Bounds on the magnetization curve of the spin-1/2 Heisenberg antiferromagnet on a 1/6-depleted body-centred cubic lattice, J = (1, 2/3, 1/4, 2/3)

Spins 1/2 sit on an infinite body-centred cubic lattice with 1/6 of its sites removed. Its 3D cell has five sites (A1, A2, B1, B2, C), and B1(1,0,0) is B1 shifted by (1,0,0) cells. Each cell's 16 bonds form four symmetry classes:
class 1, J₁ = 1: A1–B1, A1–B1(1,0,0), A1–B1(0,−1,0), A1–B1(1,−1,0), A2–B2, A2–B2(1,0,0), A2–B2(0,−1,0), A2–B2(1,−1,0) (making sheets)
class 2, J₂ = 2/3: A1–C, A1–C(1,0,0), A2–C(0,0,1), A2–C(1,0,1) (making one-dimensional strands)
class 3, J₃ = 1/4: A1–A2, A1–A2(−1,0,0) (making chains)
class 4, J₄ = 2/3: B1–B2, B1–B2(−1,0,0) (making chains)
H = Σ J Sᵢ·Sⱼ − h Σ Sᶻᵢ counts each bond once, with ħ = 1. Bound the ground-state energy per site e at every h ≥ 0, and the field h* at which all spins become polarized.

Decimal bounds and ranges are rounded outwards (lower ends down, upper ends up). Gaps come from the rounded bounds.

Let c₁, c₂, c₃, c₄ be the mean of ⟨S·S⟩ over each class, and m that of ⟨Sᶻ⟩, which by site letter is m = (2/5)m(A) + (2/5)m(B) + (1/5)m(C). Then e = (8/5)c₁ + (8/15)c₂ + (1/10)c₃ + (4/15)c₄ − hm. A piece with total spin T has Tᶻ ≤ T, so any rising line under its levels, plotted against T, is an operator inequality in Tᶻ. Averaged over the piece's symmetry copies, it holds for these means in any state. S₁, S₂, … are a piece's spins as listed, and a sum of spins shares its letter with its quantum number.

The bond A1–B1 has levels −3/4, 1/4 at T = 0, 1, so c₁ ≥ max[−3/4, m(A) + m(B) − 3/4].
The bond A1–C likewise gives c₂ ≥ max[−3/4, m(A) + m(C) − 3/4].
The bond A1–A2 likewise gives c₃ ≥ max[−3/4, 2m(A) − 3/4].
The bond B1–B2 likewise gives c₄ ≥ max[−3/4, 2m(B) − 3/4].
(a) On the six-arm star {A1, B1, C, B1(1,0,0), B1(0,−1,0), C(1,0,0), B1(1,−1,0)}, K = S₂+…+S₇ and T = S₁+K give S₁·K = (1/2)T(T+1) − (1/2)K(K+1) − 3/8. Its lowest level for each T is −1, −3/2, −2, 3/2 at T = 1/2, 3/2, 5/2, 7/2, and Tᶻ averages to m(A) + 4m(B) + 2m(C). So
  4c₁ + 2c₂ ≥ max[−2, (7/2)m(A) + 14m(B) + 7m(C) − 43/4].
(b) On the square {A1, A1(1,0,0), B1(1,0,0), B1(1,−1,0)} (opposite corners first), K = S₁+S₂, L = S₃+S₄ and T = K+L give K·L = (1/2)T(T+1) − (1/2)L(L+1) − (1/2)K(K+1). Its lowest level for each T is −2, −1, 1 at T = 0, 1, 2, and Tᶻ averages to 2m(A) + 2m(B). So
  4c₁ ≥ max[−2, 2m(A) + 2m(B) − 2, 4m(A) + 4m(B) − 3].
(c) The six-arm star {B1, A1, B2, A1(−1,0,0), A1(0,1,0), B2(−1,0,0), A1(−1,1,0)} has the levels of (a), and Tᶻ averages to 4m(A) + 3m(B). So
  4c₁ + 2c₄ ≥ max[−2, 14m(A) + (21/2)m(B) − 43/4].
(d) On the complete bipartite graph of 2 + 3 sites {A1, A1(1,0,0), B1(1,0,0), C(1,0,0), B1(1,−1,0)}, K = S₁+S₂, L = S₃+S₄+S₅ and T = K+L give K·L = (1/2)T(T+1) − (1/2)L(L+1) − (1/2)K(K+1). Its lowest level for each T is −5/2, −1, 3/2 at T = 1/2, 3/2, 5/2, and Tᶻ averages to 2m(A) + 2m(B) + m(C). So
  4c₁ + 2c₂ ≥ max[−5/2, 3m(A) + 3m(B) + (3/2)m(C) − 13/4, 5m(A) + 5m(B) + (5/2)m(C) − 19/4].

Minimizing e under these, with c₁ ≤ 1/4, c₂ ≤ 1/4, c₃ ≤ 1/4, c₄ ≤ 1/4, |m(A)| ≤ 1/2, |m(B)| ≤ 1/2 and |m(C)| ≤ 1/2, gives a broken line:
h | optimal c₁, c₂, c₃, c₄ | optimal m(A), m(B), m(C) | e ≥
0 to 2 | −3/8, −1/4, −3/4, −1/4 | 0, 1/4, 1/3 | −7/8 − (1/6)h
2 to 11/4 | −3/8, −1/8, −3/4, −1/4 | 0, 1/4, 1/2 | −97/120 − (1/5)h
11/4 to 43/12 | −5/16, −1/16, −3/8, −3/8 | 3/16, 3/16, 1/2 | −161/240 − (1/4)h
43/12 to 67/12 | −1/4, 0, −1/4, −1/4 | 1/4, 1/4, 1/2 | −59/120 − (3/10)h
above 67/12 | 1/4, 1/4, 1/4, 1/4 | 1/2, 1/2, 1/2 | 5/8 − (1/2)h
As e is concave in h, and its slope is at least −1/2, only the corners need proof, each by a positive combination of the inequalities:
  h = 0: e = (1/10)c₃ + (8/15)(2c₁ + c₂) + (4/15)(2c₁ + c₄) ≥ −3/40 − 8/15 − 4/15 = −7/8
  h = 2: e = (1/10)c₃ + (4/15)(2c₁ + c₄) + (2/15)(8c₁ + 4c₂ − 6m(A) − 6m(B) − 3m(C)) ≥ −3/40 − 4/15 − 13/15 = −29/24
  h = 11/4: e = (3/20)(−m(C)) + (1/10)(c₃ − 2m(A)) + (1/10)(c₄ − 2m(B)) + (1/10)(2c₁ − m(A) − m(B)) + (1/6)(2c₁ + c₄) + (2/15)(8c₁ + 4c₂ − 6m(A) − 6m(B) − 3m(C)) ≥ −3/40 − 3/40 − 3/40 − 1/10 − 1/6 − 13/15 = −163/120
  h = 43/12: e = (7/30)(−m(C)) + (1/3)(c₂ − m(A) − m(C)) + (1/10)(c₃ − 2m(A)) + (4/15)(c₄ − 2m(B)) + (3/5)(2c₁ − m(A) − m(B)) + (1/20)(8c₁ + 4c₂ − 6m(A) − 6m(B) − 3m(C)) ≥ −7/60 − 1/4 − 3/40 − 1/5 − 3/5 − 13/40 = −47/30
  h = 67/12: e = (8/15)(−m(C)) + (6/5)(c₁ − m(A) − m(B)) + (1/3)(c₂ − m(A) − m(C)) + (1/10)(c₃ − 2m(A)) + (4/15)(c₄ − 2m(B)) + (1/20)(8c₁ + 4c₂ − 10m(A) − 10m(B) − 5m(C)) ≥ −4/15 − 9/10 − 1/4 − 3/40 − 1/5 − 19/40 = −13/6

Trial states give upper bounds. In the cone state the spins have azimuth 0° at A1, 180° at A2, 180° at B1, 0° at B2, 180° at C, advancing by 0°, 0° and 180° per cell along the axes, and one polar angle θ. So e ≤ −(5/8) sin²θ + (5/8) cos²θ − (1/2)h cos θ, which is least at cos θ = (1/5)h, up to 1.
State 1 has all spins up: c₁ = 1/4, c₂ = 1/4, c₃ = 1/4, c₄ = 1/4 and m = 1/2, so e ≤ 5/8 − (1/2)h.

The pieces are added one at a time below. Gaps are relative to 0.625, the size of the trial energy at h = 0. The last column is what the inequalities allow once e is at most the trial energy, before that is rounded.
h | e ≥ from bonds | with (a) | with (b) | with (c) | with (d) | e ≤ | gap | m over its saturated value
0 | −1.875 | −1.142 | −1.075 | −0.875 | −0.875 | −0.625 (cone) | 40% | ≤ 0.53
1 | −1.875 | −1.267 | −1.175 | −1.075 | −1.042 | −0.675 (cone) | 59% | ≤ 0.66
2 | −1.875 | −1.425 | −1.317 | −1.275 | −1.209 | −0.825 (cone) | 61% | ≤ 0.75
3 | −1.909 | −1.625 | −1.475 | −1.475 | −1.421 | −1.075 (cone) | 55% | 0.13 to 0.85
4 | −2.009 | −1.825 | −1.722 | −1.722 | −1.692 | −1.425 (cone) | 43% | 0.27 to 0.94
5 | −2.109 | −2.059 | −2.022 | −2.022 | −1.992 | −1.875 (state 1) | 19% | 0.45 to 1.00

Above h = 67/12 the lower bound equals the polarized state's energy, so h* ≤ 67/12. The cone is lower than that state up to h = 5. Small tilts εu, with u = 3, −3, −3, 3, −1 on A1, A2, B1, B2, C and reversed with each step along the third axis, do better. As Σ(uᵢ − uⱼ)² is 288, 64, 72 and 72 by class, they change a cell's energy by ε²/2 times hΣSᵢuᵢ² − ΣJSᵢSⱼ(uᵢ − uⱼ)² = (37/2)h − 595/6, which is negative for h < 595/111. So 5.360 ≤ h* ≤ 5.584.